A Delsarte–Yudin test of the axes through a cyclic code of length 6 and dimension 3 over GF(3) as a ground state of 1/r⁴ on ℝP¹¹

N = 27 undirected axes in ℝ¹² act as classical particles. Two at an angle θ have the distance r = sin θ. The energy E sums 1/r⁴ over all 351 pairs, and E₀ is its minimum. The candidate is the axes through the sequences of length 6 over GF(3) that obey the linear recurrence with characteristic polynomial z³ + 2z² + 2z + 1, with each symbol replaced by a vertex of an equilateral triangle centred at 0 and the whole vector normalized.

Bounds are rounded outwards (lower ones down, upper ones up). Unlike other decimals, differences from a bound (also as percentages) use its printed value, and shares of the slack are rounded so that they add up.

Words that differ in w places have the inner product 1 − (1/4)w. The code is linear, and listing it gives each word's partners as 4 at w = 3, 18 at w = 4, 4 at w = 6. For axes these inner products are squared.

With t = cos²θ, a pair has f(t) = 1/(1 − t)². The zonal polynomials of ℝP¹¹ are P₁ = (12t − 1)/11, P₂ = (224t² − 84t + 3)/143, P₃ = (384t³ − 288t² + 48t − 1)/143, P₄ = (12672t⁴ − 14784t³ + 5040t² − 504t + 7)/2431, … Decimals are calculated from unrounded values, and then rounded.
t | partners n | f | P₁ | P₂ | P₃ | P₄
0 | 18 | 1 | −1/11 | 3/143 | −1/143 | 7/2431
1/16 | 4 | 256/225 | −1/44 | −1/104 | 31/4576 | −383/113152
1/4 | 4 | 16/9 | 2/11 | −4/143 | −1/143 | 29/4862
So E/N = ½ Σ n f = 3337/225. The candidate's structure factors S_k = 1 + Σ n P_k are S₁ = 0, S₂ = 27/22, S₃ = 999/1144, S₄ = 330507/311168, so it's a 1-design. Any configuration's S_k are sums of squares, and for h = Σ c_k P_k,
2E/N = 27c₀ − h(1) + Σ n (f − h) + Σ_(k≥1) c_k S_k.
A bound needs h ≤ f and c₁, c₂, … ≥ 0.

Interpolating f at its own 0, 1/16, 1/16, 1/4, 1/4 gives Newton coefficients 1, 496/225, 12032/3375, 68608/10125, 118784/10125, and h = 804367/637875 + (146927/36450) P₁ + (38051/5670) P₂ + (545116/91125) P₃ + (205088/91125) P₄. It proves E₀/N ≥ 6.905, and misses the candidate by (c₂S₂ + c₃S₃ + c₄S₄)/2 ≈ 7.93.

With S₁ = 0 the 26 partners have the mean t = 5/104, so Jensen's inequality suggests a tangent nearby. At t = 1/15, f = 225/196 and f′ = 3375/1372, so the tangent is h = 6525/5488 + (12375/5488) P₁. The slack f − h = (225/1372)(t − 1/15)²(22 − 15t)/(1 − t)² is nonnegative on [0, 1). Hence E₀/N ≥ (27c₀ − h(1))/2 = (27 × 6525/5488 − 675/196)/2, and
14.328 ≤ E₀/N ≤ 14.832.

These bounds differ by 0.504, which is 30% of the 1.68 saved over random positions. Of the slack, 28.8% comes from t = 0, under 0.1% from t = 1/16 and 71.2% from t = 1/4. The candidate is not a ground state: numerical descent reaches a verified E/N ≤ 14.357, which is below the candidate's E/N by 0.474, or 94% of the gap. So 14.328 ≤ E₀/N ≤ 14.357.